Ising model on the triangular lattice, with J₁, J₂, J₄, J₅, J₆ and J₇

The infinite triangular lattice consists of the integer points (x, y), with metric R² = x² + xy + y². Each site has a spin σ = ±1, and H = Σ J σᵢσⱼ, counting each pair once, with couplings labelled by symmetry class.

class | R² | example | pairs per site
1 | 1 | (0,0) to (1,0) | 3
2 | 3 | (0,0) to (1,1) | 3
4 | 7 | (0,0) to (2,1) | 6
5 | 9 | (0,0) to (3,0) | 3
6 | 12 | (0,0) to (2,2) | 3
7 | 13 | (0,0) to (3,1) | 6

Bound the ground-state energy per site, E₀, for (J₁, J₂, J₄, J₅, J₆, J₇) = (−20, 3, 1, −2, 3, 1), (−4, 1, 1, 1, 1, 1), (3, −1, 1, 1, −1, −1) and (10, 1, 3, 8, 10, 1).

With spatial averages C = ⟨σᵢσⱼ⟩, the energy per site is E = 3J₁C₁ + 3J₂C₂ + 6J₄C₄ + 3J₅C₅ + 3J₆C₆ + 6J₇C₇. An inequality that holds in every state of a small cluster can be averaged over all the cluster's symmetry images. That makes it a linear constraint on these moments in any configuration, periodic or not. Below, a, b, c, … are the values on a cluster's sites, in order, and brackets give the classes of their pairs. Each step adds a constraint that the last optimum violates, and minimizes E again. The steps were picked from a wider search, with the final certificate known.

For (−20, 3, 1, −2, 3, 1), E = −60C₁ + 9C₂ + 6C₄ − 6C₅ + 9C₆ + 6C₇. Term by term, E ≥ −96 at the moments (C₁, C₂, C₄, C₅, C₆, C₇) = (1, −1, −1, 1, −1, −1).
On the triangle a (0,0), b (1,0), c (1,1) [ab, bc in class 1; ac in 2], ⟨(a−b+c)²⟩ = 3 − 4C₁ + 2C₂ ≥ 1, as the sum is odd, so L₁ = 1 − 2C₁ + C₂ ≥ 0. It was −2 at the last optimum; now linear programming gives E ≥ −78 at (1, 1, −1, 1, −1, −1).
On the triangle a (0,0), b (1,0), c (2,1) [ab in 1; bc in 2; ac in 4], (a−b+c)² ≥ 1 gives L₂ = 1 − C₁ − C₂ + C₄ ≥ 0. It was −2; now E ≥ −66 at (1, 1, 1, 1, −1, −1).
On (0,0), (1,0), (2,2) [ab in 1; bc in 4; ac in 6], (a−b+c)² ≥ 1 gives L₃ = 1 − C₁ − C₄ + C₆ ≥ 0. It was −2; now E ≥ −54 at (1/2, 0, −1/2, 1, −1, −1).
On (0,0), (0,1), (3,1) [ab in 1; bc in 5; ac in 7], (a−b+c)² ≥ 1 gives L₄ = 1 − C₁ − C₅ + C₇ ≥ 0. It was −3/2; now E ≥ −45 at (1/2, 0, −1/2, 1, −1, 1/2).
On (2,−2), (−2,0), (0,2) [all pairs in class 6], (a+b+c)² ≥ 1 gives L₅ = 1 + 3C₆ ≥ 0. It was −2; now E ≥ −42 at (2/3, 1/3, 0, 1, −1/3, 2/3).
The certificate is E + 42 = (39/2)L₁ + (21/2)L₂ + (9/2)L₃ + 6L₄ + (3/2)L₅, in which no term is negative. From above, a search of periodic cells suggests σ = −1 only where y ≡ 0, 1, 2, 3 mod 8 (8-site cell). Per cell 4 of 24, 8 of 24, 24 of 48, 12 of 24, 16 of 24 and 32 of 48 pairs are antiparallel, and the moments are (2/3, 1/3, 0, 0, −1/3, −1/3), so E₀ = −42.
Relative to the ordering energy (a uniformly random configuration’s energy minus this one’s), 42, the gap went 129%, 86%, 57%, 29%, 7.1%, 0, and dropping one constraint reopens it to 86% (L₁), 43% (L₂), 14% (L₃), 24% (L₄) or 7.1% (L₅). The simpler choice of σ = −1 only where y ≡ 0, 1, 2 mod 6 (6-site cell) has moments (5/9, 1/9, −1/3, −1/3, −1/3, −1/3), so the certificate's nonzero terms are L₃ = 4/9 and L₄ = 4/9, and it lies (9/2)·(4/9) + 6·(4/9) = 14/3 above the lower bound.

For (−4, 1, 1, 1, 1, 1), E = −12C₁ + 3C₂ + 6C₄ + 3C₅ + 3C₆ + 6C₇. With L₁ to L₅, E ≥ −21 at (1/3, −1/3, −1, −1, −1/3, −1).
On (1,−3), (−3,0), (0,1) [all pairs in class 7], (a+b+c)² ≥ 1 gives L₆ = 1 + 3C₇ ≥ 0. It was −2; now E ≥ −17 at (1/3, −1/3, −1, −1, −1/3, −1/3).
On (3,0), (0,1), (1,3) [all pairs in class 4], (a+b+c)² ≥ 1 gives L₇ = 1 + 3C₄ ≥ 0. It was −2; now E ≥ −43/3 at (5/9, 1/9, −1/3, −1, −1/3, −1/3).
On (0,0), (3,0), (0,3) [all pairs in class 5], (a+b+c)² ≥ 1 gives L₈ = 1 + 3C₅ ≥ 0. It was −2; now E ≥ −37/3 at (5/9, 1/9, −1/3, −1/3, −1/3, −1/3).
The certificate is E + 37/3 = 5L₁ + 2L₂ + L₅ + 2L₆ + (4/3)L₇ + L₈. Take σ = −1 only where y ≡ 0, 1, 2 mod 6 (6-site cell). Per cell 4 of 18, 8 of 18, 24 of 36, 12 of 18, 12 of 18 and 24 of 36 pairs are antiparallel, which matches the optimum, so E₀ = −37/3.
Relative to the ordering energy, 37/3, the gap went 70%, 38%, 16%, 0, and dropping one constraint reopens it to 70% (L₁), 22% (L₂), 11% (L₅), 22% (L₆), 22% (L₇) or 16% (L₈). For general couplings the multipliers are J₂ − J₁ on L₁, −J₁ − 2J₂ on L₂, J₆ on L₅, 2J₇ on L₆, (J₁ + 2J₂ + 6J₄)/3 on L₇ and J₅ on L₈. Varying J₆ alone, the proof holds for J₆ ≥ 0.

For (3, −1, 1, 1, −1, −1), E = 9C₁ − 3C₂ + 6C₄ + 3C₅ − 3C₆ − 6C₇. With L₁ to L₈, E ≥ −24 at (−1, 1, −1/3, −1/3, 1, 1).
On (0,0), (3,1), (1,2) [bc in 2; ac in 4; ab in 7], (a−b+c)² ≥ 1 gives L₉ = 1 − C₂ + C₄ − C₇ ≥ 0. It was −4/3; now E ≥ −20 at (−1, −1/3, −1/3, −1/3, 1, 1).
On (0,0), (1,0), (0,1) [all pairs in class 1], (a+b+c)² ≥ 1 gives L₁₀ = 1 + 3C₁ ≥ 0. It was −2; now E ≥ −14 at (−1/3, −1/3, −1/3, −1/3, 1, 1).
On (4,0), (0,1), (0,2) [bc in 1; ac in 6; ab in 7], (b+c−a)² ≥ 1 gives L₁₁ = 1 + C₁ − C₆ − C₇ ≥ 0. It was −4/3; now E ≥ −10 at (−1/3, 1, −1/3, −1/3, 1, −1/3).
On a (1,−1), b (0,0), c (0,1), d (3,1), e (2,2), add these lines, whose means follow the arrows:
  ab + de − bc → C₁
  −ac → −C₂
  ce → C₄
  cd → C₅
  −(ad + be) → −2C₆
  −(ae + bd) → −2C₇
Over 2⁵ states the least sum is −2, so L₁₂ = 2 + C₁ − C₂ + C₄ + C₅ − 2C₆ − 2C₇ ≥ 0. It was −4/3, but (−1/3, −1/3, −1/3, −1/3, −1/3, 1) still reaches −10.
On (1,0), (−3,1), (0,2) [ac in 2; ab, bc in 7], (a−b+c)² ≥ 1 gives L₁₃ = 1 + C₂ − 2C₇ ≥ 0. It was −4/3; now E ≥ −28/3 at (−1/3, 1/9, −1/3, −1/3, −1/9, 5/9).
On (0,0), (3,1), (0,2) [ac in a further class 3, with R² = 4; bc in 4; ab in 7], (b+c−a)² ≥ 1 gives 1 + C₄ − C₇ − C₃ ≥ 0. On a (0,−1), b (−1,0), c (2,0), d (1,1), e (0,2) [ab, cd, de in 1; ce in 3; ac, ad, bd, be in 4; ae, bc in 5], ⟨(a+b+c+d+e)²⟩ = 5 + 6C₁ + 8C₄ + 4C₅ + 2C₃ ≥ 1, so 2 + 3C₁ + 4C₄ + 2C₅ + C₃ ≥ 0. Adding these two cancels C₃ and leaves L₁₄ = 3 + 3C₁ + 5C₄ + 2C₅ − C₇ ≥ 0. It was −8/9; now E ≥ −62/7 at (−1/3, 5/21, −1/7, −1/3, −1/7, 13/21).
The certificate is E + 62/7 = (1/7)L₈ + (51/28)L₉ + (55/28)L₁₀ + (3/2)L₁₂ + (9/28)L₁₃ + (15/28)L₁₄. Take σ = −1 only where x − y ≡ 0, 2, 4 mod 7 (7-site cell). Per cell 14 of 21, 8 of 21, 24 of 42, 14 of 21, 12 of 21 and 8 of 42 pairs are antiparallel, which matches the optimum, so E₀ = −62/7.
Relative to the ordering energy, 62/7, the gap went 171%, 126%, 58%, 13%, 13%, 5.4%, 0, and dropping one constraint reopens it to 1.6% (L₈), 13% (L₉), 40% (L₁₀), 13% (L₁₂), 3.9% (L₁₃) or 5.4% (L₁₄). As C₆ = −1/7 + (4/21)L₈ + (19/28)L₉ + (17/84)L₁₀ − (1/2)L₁₂ + (5/28)L₁₃ − (1/28)L₁₄, any configuration within ε of E₀ has −1/7 − (1/3)ε ≤ C₆ ≤ −1/7 + (4/3)ε.

For (10, 1, 3, 8, 10, 1), E = 30C₁ + 3C₂ + 18C₄ + 24C₅ + 30C₆ + 6C₇. With L₁ to L₁₄, E ≥ −39 at (−1/3, −1, −1/3, −1/3, −1/3, −1/3).
On (2,0), (0,1), (1,2) [all pairs in class 2], (a+b+c)² ≥ 1 gives L₁₅ = 1 + 3C₂ ≥ 0. It was −2; now E ≥ −37 at (−1/3, −1/3, −1/3, −1/3, −1/3, −1/3).
On a (3,−2), b (−1,0), c (0,0), d (1,1), e (1,2) [bc, de in 1; cd in 2; ac, ad, bd, ce in 4; ab, ae, be in 6], ⟨(a+b+c+d+e)²⟩ = 5 + 4C₁ + 2C₂ + 8C₄ + 6C₆ ≥ 1, so L₁₆ = 2 + 2C₁ + C₂ + 4C₄ + 3C₆ ≥ 0. It was −4/3; now E ≥ −33 at (−1/3, 1, −1/3, −1/3, −1/3, −1/3).
On a cluster of 19 sites, optimized weights (not listed), checked on all 2¹⁹ states, give L₁₇ = 59 + 126C₁ + 12C₂ + 78C₄ + 30C₅ + 51C₆ + 30C₇ ≥ 0. It was −34; now E ≥ −131/5 at (−1/3, 1/5, −2/15, −1/3, −1/3, 3/5).
The certificate is E + 131/5 = 6L₅ + 6L₈ + (6/5)L₁₀ + (3/5)L₁₆ + (1/5)L₁₇. Take σ = −1 only where 3x − y ≡ 0, 1, 2, 3, 7, 8, 9, 14, 15, 16 mod 20 (20-site cell). Per cell 40 of 60, 24 of 60, 68 of 120, 40 of 60, 40 of 60 and 24 of 120 pairs are antiparallel, which matches the optimum, so E₀ = −131/5.
Relative to the ordering energy, 131/5, the gap went 49%, 41%, 26%, 0, and dropping one constraint reopens it to 46% (L₅), 43% (L₈), 1.8% (L₁₀), 0.026% (L₁₆) or 26% (L₁₇). The simpler choice of σ = −1 only where 3x − y ≡ 0, 1, 2, 3 mod 8 (8-site cell) has moments (−1/3, 0, 0, −1/3, −1/3, 1/3), so the certificate's nonzero term is L₁₆ = 1/3, and it lies (3/5)·(1/3) = 1/5 above the lower bound.

The searches whose results were kept took 2 s.